Ground-state bootstrap of a Kerr oscillator and one linear mode

Bosonic modes a and b have, with no cut-off on the number of quanta,
  H = a†²a² − a†a + b†b + 0.5(a†b† + ab).
Bound its lowest eigenvalue E₀ on both sides.

Bounds, including derived ones, are rounded outwards (lower ones down, upper ones up). Widths, growth factors and percentages come from the printed numbers, and keep two significant digits.

H conserves a†a − b†b. Means are taken in a ground state, averaged over all phase rotations that fix H and complex conjugation, so they are real. The equations of motion are
  [a, H] = 2a†a² − a + 0.5b†
  [b, H] = 0.5a† + b
Stationarity, ⟨[O, H]⟩ = 0, gives
  O = ab: 2⟨a†a²b⟩ + 0.5⟨a†a⟩ + 0.5⟨b†b⟩ + 0.5 = 0
No operator lowers the ground energy, so ⟨O†[H, O]⟩ ≥ 0:
  O = a: −2⟨a†²a²⟩ + ⟨a†a⟩ − 0.5⟨ab⟩ ≥ 0
  O = a†: 2⟨a†²a²⟩ + 3⟨a†a⟩ + 0.5⟨ab⟩ − 1 ≥ 0
  O = b: −0.5⟨ab⟩ − ⟨b†b⟩ ≥ 0
  O = b†: 0.5⟨ab⟩ + ⟨b†b⟩ + 1 ≥ 0
  O = a†a: −0.5⟨ab⟩ ≥ 0
  O = a†b: 2⟨a†²b†a²b⟩ − 0.5⟨a†a²b⟩ + 2⟨a†b†ab⟩ + 0.5⟨b†ab²⟩ − ⟨ab⟩ − 2⟨b†b⟩ ≥ 0

A product of two consecutive integers is nonnegative, so it may be subtracted:
  H − 0.623(a†a − 1)(a†a − 2) − 0.00111(a†a − 2)(a†a − 3) = 0.37589a†²a² + 0.25044a†a + 0.5(a†b† + ab) + b†b − 1.25266
This equals −1.5031 + 0.37589(a†²)(a²) + v†Gv, where the positive pivots of G's Gaussian elimination show that it is a sum of squares:
  v = (b, a†), G = [1, 0.5; 0.5, 0.25044], pivots ≈ 1.0, 4.4×10⁻⁴
    v†Gv = 0.25044a†a + 0.5(a†b† + ab) + b†b + 0.25044
So E₀ ≥ −1.5031. With squares only, the optimum has ⟨(a†a − 1)(a†a − 2)⟩ = −0.11, which no whole number of quanta allows. Imposing (a†a − 1)(a†a − 2) ≥ 0 and (a†a − 2)(a†a − 3) ≥ 0, chosen near the mean number of quanta that diagonalization gives, closes 5.6% of its distance from the best upper bound found below.

By themselves, squares O†O with O above weight 2 add nothing, since their leading terms can't cancel. They count in the rows that impose both ⟨O†O⟩ ≥ 0 and ⟨O†[H, O]⟩ ≥ 0, which do not use the products. The weights are 1 for a and 2 for b. The table has the least and greatest ⟨H⟩ that the constraints allow, for all O up to a weight, from exactly checked semidefinite duals. The width between them is relative to 0.859, the best upper bound's gain over the best coherent state, whose energy is about −0.391.

constraints | free moments | lower | upper | width | seconds
squares only | 4 | −1.516 | none | — | 0.03
squares and such products | 4 | −1.501 | none | — | 0.04
both, weight 2 | 5 | −1.516 | −0.443 | 1.2 | 0.09
both, weight 3 | 9 | −1.381 | −0.843 | 0.63 | 0.7
both, weight 4 | 14 | −1.25014 | −1.169 | 0.094 | 0.2
both, weight 5 | 19 | −1.25000047 | −1.2499987 | 2.1×10⁻⁶ | 0.5

A trial state with 30 oscillator states a mode gives E₀ ≤ −1.24999999. With constraints left out at weight 5, each bound's distance from the opposite end of the best interval, [−1.25000047, −1.24999999], grows by the factor in brackets:

restriction | lower | upper
O above weight 2 only annihilates | −1.393 (×3.0×10⁵) | −0.647 (×3.4×10⁵)
O above weight 2 has at most one creation operator | −1.25063 (×1300) | −1.226 (×14000)
no O above weight 2 mixes modes | −1.2575 (×16000) | −0.980 (×1.5×10⁵)
⟨O†[H, O]⟩ ≥ 0 only to weight 4, stationarity kept | −1.2500054 (×11) | −1.249910 (×51)
⟨O†O⟩ only to weight 4 | −1.2500013 (×2.7) | −1.2499945 (×3.4)

With ⟨H⟩ at most the trial state's energy, the constraints bound other means, beside uncertified values.

mean of | certified at weight 5 | an optimum with squares only
a†a | [1.12009, 1.12010] | 1.12
b†b | [0.12009, 0.12010] | 0.53
a†²a² | [0.24999, 0.25001] | 0.14
a†b† + ab | [−1.00001, −0.99999] | −2.12
a†b†ab | [0.24999, 0.25001] | not fixed

The best coherent state, rounded to a = −0.8 and b = 0.4, gives E₀ ≤ −0.390. On the Fock states |1, 0⟩, |2, 1⟩, |3, 2⟩,
  H = [−1, 0.5√2, 0; 0.5√2, 1, 0.5√6; 0, 0.5√6, 5],
and the vector (1, −0.35, 0.07) gives E₀ ≤ −1.2488. The ratio ⟨a†²a²⟩/⟨a†a⟩² is in [0.1992, 0.1993], so the number distribution is narrower than Poisson's. The covariance of a†a and b†b is positive, in [0.11546, 0.11550].